Density-matrix bounds for SCHCHO as the C1–S bond stretches, (6e, 7o)

The model geometry is planar Cs, with these bond lengths in Å: C1–S 1.61; C1–C2 1.49; C2–O 1.20; C1–H1 1.10; C2–H2 1.11. Angles: S–C1–C2 122°, O–C2–C1 122°, H1–C1–C2 115°, H2–C2–C1 115°. Dihedral: S–C1–C2–O 180°. From there C1–S is set to r = 1.4, 1.61, 1.9, 2.3, 2.7, 3.2 and 4 Å, the pieces moving rigidly. At each point H is the Coulomb Hamiltonian of 6 electrons in the 7 natural orbitals of a ¹A′ CASSCF/cc-pVDZ solution, with 16 inner orbitals (14 a′, 2 a″) kept full. This finite model is defined by its integrals in double precision, and its lower bounds say nothing about the continuum.

Orbitals at 1.61 Å (Cs labels; main atomic weights; outer means beyond the valence shells):
1 (a′): σ(C1–S); S 3p 49%, C1 2p 31%
2 (a′): σ(C1–H1); C1 2p 44%, H1 1s 42%
3 (a″): π(C2–O); O 2p 61%, C2 2p 36%
4 (a″): π*(C2–O); C2 2p 56%, O 2p 37%
5 (a′): σ*(C1–H1); H1 1s 53%, C1 2p 22%
6 (a′): σ*(C1–S); S 3p 39%, C1 2p 29%, non-valence 10%
7 (a″): partly outer

E(r) is H's lowest singlet eigenvalue, in millihartree (mEh) from −549.261 hartree. The correlation energy will mean its depth below the restricted Hartree–Fock solution of H that is reached from Φ, the closed-shell determinant of these orbitals with most weight in that state. How do the lower bounds hold up along this path, and do MP2 or coupled cluster fall below them?

Energy bounds are rounded outwards (lower ones down, upper ones up), and MP2, CCSD and CCSD(T) energies towards E. The bounds' gaps, and the percentages that follow, come from the printed numbers.

⟨H⟩ is linear in the one- and two-electron density matrices (the moments), so its minimum under conditions that every state obeys is a lower bound, here certified in interval arithmetic. The minimizing moments are called the optimum. With annihilators a, occupations n = a†a and their total N, ⟨B†B⟩ ≥ 0 for any linear combination B of monomials aa (D), a†a† (Q) or a†a (G). For aaa (T1) or a†aa (T2), the three-electron terms cancel in ⟨B†B + BB†⟩ ≥ 0. The moments are spin-invariant, and obey the sum rules ⟨X(N − 6)⟩ = ⟨XS_z⟩ = 0 for X = 1 or a†a.

Full CI gives the trial state Ψ (¹A′), which is numerically exact, so the gaps below are the lower bounds' own slack.
r | natural occupations | weight of Φ | correlation energy | E ≤
1.4 Å | 1.99 1.98 1.92 0.08 0.02 0.01 0.00 | 0.95 | 68.6 | −14.453
1.61 Å | 1.99 1.98 1.92 0.08 0.02 0.01 0.01 | 0.94 | 72.9 | −73.225
1.9 Å | 1.98 1.97 1.91 0.09 0.03 0.02 0.01 | 0.93 | 82.0 | −30.379
2.3 Å | 1.97 1.93 1.90 0.10 0.07 0.02 0.01 | 0.91 | 95.2 | 60.802
2.7 Å | 1.98 1.93 1.90 0.11 0.03 0.03 0.02 | 0.91 | 93.7 | 111.421
3.2 Å | 1.98 1.92 1.90 0.11 0.05 0.02 0.02 | 0.90 | 92.0 | 137.977
4 Å | 1.98 1.91 1.90 0.12 0.06 0.02 0.01 | 0.90 | 91.4 | 151.680

Lower bounds, with each gap as a share of the correlation energy:
r | DQ | DQG | DQG+T1 | DQG+T1+T2
1.4 Å | −77.3 (92%) | −15.454 (1.5%) | −14.696 (0.35%) | −14.469 (0.023%)
1.61 Å | −145.1 (99%) | −74.413 (1.6%) | −73.537 (0.43%) | −73.245 (0.027%)
1.9 Å | −115.9 (104%) | −31.959 (1.9%) | −30.831 (0.55%) | −30.410 (0.038%)
2.3 Å | −50.8 (117%) | 58.07 (2.9%) | 59.848 (1.0%) | 60.747 (0.058%)
2.7 Å | −110 (236%) | 106.99 (4.7%) | 109.552 (2.0%) | 111.302 (0.13%)
3.2 Å | −110 (270%) | 133.73 (4.6%) | 136.298 (1.8%) | 137.865 (0.12%)
4 Å | −111 (287%) | 147.44 (4.6%) | 150.101 (1.7%) | 151.574 (0.12%)
mean seconds | 0.05 | 0.09 | 0.2 | 1.3

Next is the DQG optimum, uncertified. An eigenvalue is the least value of a condition's mean square over B with coefficients of norm 1 (– if above −10⁻⁵).
r | DQG gap | largest difference from Ψ's occupations | T1 eigenvalue | T2 eigenvalue | gap closed by T1
1.4 Å | 1.001 | 0.0007 | −0.0034 | −0.0080 | 76%
1.61 Å | 1.188 | 0.0010 | −0.0065 | −0.015 | 74%
1.9 Å | 1.580 | 0.0018 | −0.0079 | −0.020 | 71%
2.3 Å | 2.732 | 0.0045 | −0.0061 | −0.024 | 65%
2.7 Å | 4.431 | 0.010 | −0.0052 | −0.0086 | 58%
3.2 Å | 4.247 | 0.011 | −0.0054 | −0.0078 | 60%
4 Å | 4.24 | 0.013 | −0.0056 | −0.0085 | 63%

At 1.61 Å, Ψ has the leading weights |2220000⟩ 0.941, |2202000⟩ 0.040, |2020200⟩ 0.0070 (digits are occupations of that point's natural orbitals, in order). The DQG optimum violates T1, for example on orbitals 1 [σ(C1–S)], 3 [π(C2–O)] and 4 [π*(C2–O)]. Take B₁ = a₃↓a₃↑a₁↑ and B₂ = a₄↓a₄↑a₁↑ (braces are anticommutators).
rounded mean of | Ψ | DQG
{B₁†, B₁} = n₁↑n₃↑n₃↓ + (1−n₁↑)(1−n₃↑)(1−n₃↓) = 1 − n₁↑ − n₃↑ − n₃↓ + n₁↑n₃↑ + n₁↑n₃↓ + n₃↑n₃↓ | 0.952 | 0.962
{B₂†, B₂} = n₁↑n₄↑n₄↓ + (1−n₁↑)(1−n₄↑)(1−n₄↓) | 0.048 | 0.037
{B₁†, B₂} = [n₁↑ + (1−n₁↑)]a†₃↑a†₃↓a₄↓a₄↑ = a†₃↑a†₃↓a₄↓a₄↑ | −0.199 | −0.199
In the last column the cross term's size exceeds the Cauchy–Schwarz limit √(0.962×0.037) = 0.189. For B = B₁ + 5B₂, ⟨B†B + BB†⟩ = 0.962 + 25×0.037 − 10×0.199 = −0.103, against 0.162 in Ψ. Alone, this 2×2 block gives E ≥ −74.406, closing 0.6% of the gap.

That optimum also violates T2, for example on orbitals 1 [σ(C1–S)], 3 [π(C2–O)] and 4 [π*(C2–O)]. Take B₁ = a†₄↓a₃↑a₁↓ and B₂ = a†₃↓a₄↑a₁↓.
rounded mean of | Ψ | DQG
{B₁†, B₁} = n₁↓n₃↑(1−n₄↓) + (1−n₁↓)(1−n₃↑)n₄↓ = n₄↓ + n₁↓n₃↑ − n₁↓n₄↓ − n₃↑n₄↓ | 0.952 | 0.963
{B₂†, B₂} = n₁↓(1−n₃↓)n₄↑ + (1−n₁↓)n₃↓(1−n₄↑) | 0.048 | 0.037
{B₁†, B₂} = −[n₁↓ + (1−n₁↓)]a†₃↑a†₃↓a₄↓a₄↑ = −a†₃↑a†₃↓a₄↓a₄↑ | 0.199 | 0.199
In the last column the cross term's size exceeds the Cauchy–Schwarz limit √(0.963×0.037) = 0.189. For B = B₁ − 5B₂, ⟨B†B + BB†⟩ = 0.963 + 25×0.037 − 10×0.199 = −0.102, against 0.162 in Ψ. Alone, this 2×2 block gives E ≥ −74.406, closing 0.6% of the gap.

At 2.7 Å, where the DQG gap is largest in mEh, Ψ has the leading weights |2220000⟩ 0.906, |2202000⟩ 0.045, |2020020⟩ 0.013. The DQG optimum violates T2, for example on orbitals 1 [σ(C1–H1)], 2 [σ(C1–S)] and 7 [σ*(C1–H1)]. Take B₁ = a†₂↓a₇↓a₂↑ and B₂ = a†₂↓a₇↓a₁↑.
rounded mean of | Ψ | DQG
{B₁†, B₁} = n₂↑(1−n₂↓)n₇↓ + (1−n₂↑)n₂↓(1−n₇↓) = n₂↓ − n₂↑n₂↓ + n₂↑n₇↓ − n₂↓n₇↓ | 0.0021 | 0.0049
{B₂†, B₂} = n₁↑(1−n₂↓)n₇↓ + (1−n₁↑)n₂↓(1−n₇↓) | 0.0019 | 0.0001
{B₁†, B₂} = [(1−n₂↓)n₇↓ − n₂↓(1−n₇↓)]a†₂↑a₁↑ = −(n₂↓ − n₇↓)a†₂↑a₁↑ | −0.0001 | −0.0035
In the last column the cross term's size exceeds the Cauchy–Schwarz limit √(0.0049×0.0001) = 0.0007. For B = B₁ + 2B₂, ⟨B†B + BB†⟩ = 0.0049 + 4×0.0001 − 4×0.0035 = −0.0087, against 0.0093 in Ψ. Alone, this 2×2 block gives E ≥ 107.05, closing 1.4% of the gap.

That optimum also violates T1, for example on orbitals 1 [σ(C1–H1)], 2 [σ(C1–S)], 5 [π*(C1–C2)] and 7 [σ*(C1–H1)]. Take B₁ = a₇↑a₅↓a₂↑ and B₂ = a₇↑a₅↓a₁↑.
rounded mean of | Ψ | DQG
{B₁†, B₁} = n₂↑n₅↓n₇↑ + (1−n₂↑)(1−n₅↓)(1−n₇↑) = 1 − n₂↑ − n₅↓ − n₇↑ + n₂↑n₅↓ + n₂↑n₇↑ + n₅↓n₇↑ | 0.0192 | 0.0226
{B₂†, B₂} = n₁↑n₅↓n₇↑ + (1−n₁↑)(1−n₅↓)(1−n₇↑) | 0.0006 | 0.0001
{B₁†, B₂} = [n₅↓n₇↑ − (1−n₅↓)(1−n₇↑)]a†₂↑a₁↑ = −(1 − n₅↓ − n₇↑)a†₂↑a₁↑ | −0.0022 | −0.0051
In the last column the cross term's size exceeds the Cauchy–Schwarz limit √(0.0226×0.0001) = 0.0015. For B = B₁ + 3B₂, ⟨B†B + BB†⟩ = 0.0226 + 9×0.0001 − 6×0.0051 = −0.0071, against 0.0114 in Ψ. Alone, this 2×2 block gives E ≥ 107.02, closing 0.7% of the gap.

At 4 Å, Ψ has the leading weights |2220000⟩ 0.899, |2202000⟩ 0.031, |2021100⟩ 0.018. The DQG optimum violates T2, for example on orbitals 4 [mixed π] and 5 [π*(C1–C2)]. For B = a†₅↓a₅↑a₄↑, {B†, B} = n₄↑n₅↑(1−n₅↓) + (1−n₄↑)(1−n₅↑)n₅↓ = n₅↓ + n₄↑n₅↑ − n₄↑n₅↓ − n₅↑n₅↓ has the rounded mean 0.000 in Ψ, but −0.002 in that optimum. Alone, this inequality, the better of two tried, gives E ≥ 147.55, closing 2.6% of the gap.

MP2, CCSD (iterated from the CISD amplitudes) and CCSD(T) are floating-point values for the same H, on the restricted Hartree–Fock solution that Φ relaxes to.
r | HOMO–LUMO gap (hartree) | MP2 | CCSD | CCSD(T)
1.4 Å | 0.76 | 9.7 | −14.414 | −14.436
1.61 Å | 0.75 | −47.5 | −73.168 | −73.199
1.9 Å | 0.73 | −0.8 | −30.284 | −30.331
2.3 Å | 0.60 | 96.1 | 60.989 | 60.901
2.7 Å | 0.51 | 146.8 | 111.88 | 111.587
3.2 Å | 0.50 | 174.3 | 138.36 | 138.119
4 Å | 0.50 | 189.0 | 152.02 | 151.816
All the values shown lie above the upper bounds, and so above E.

One point's lower bound and another's upper bound enclose E(4 Å) − E(1.61 Å), which the trial energies put at 224.905.
conditions | at least | at most | width over that
DQG | 147.44 − (−73.225) = 220.665 | 151.680 − (−74.413) = 226.093 | 2.4%
DQG+T1 | 150.101 − (−73.225) = 223.326 | 151.680 − (−73.537) = 225.217 | 0.84%
DQG+T1+T2 | 151.574 − (−73.225) = 224.799 | 151.680 − (−73.245) = 224.925 | 0.056%
DQG proves that 1.61 Å is the lowest of these points in this orbital space, whereas DQ cannot rule out 1.4 Å, 1.9 Å, 2.7 Å, 3.2 Å or 4 Å.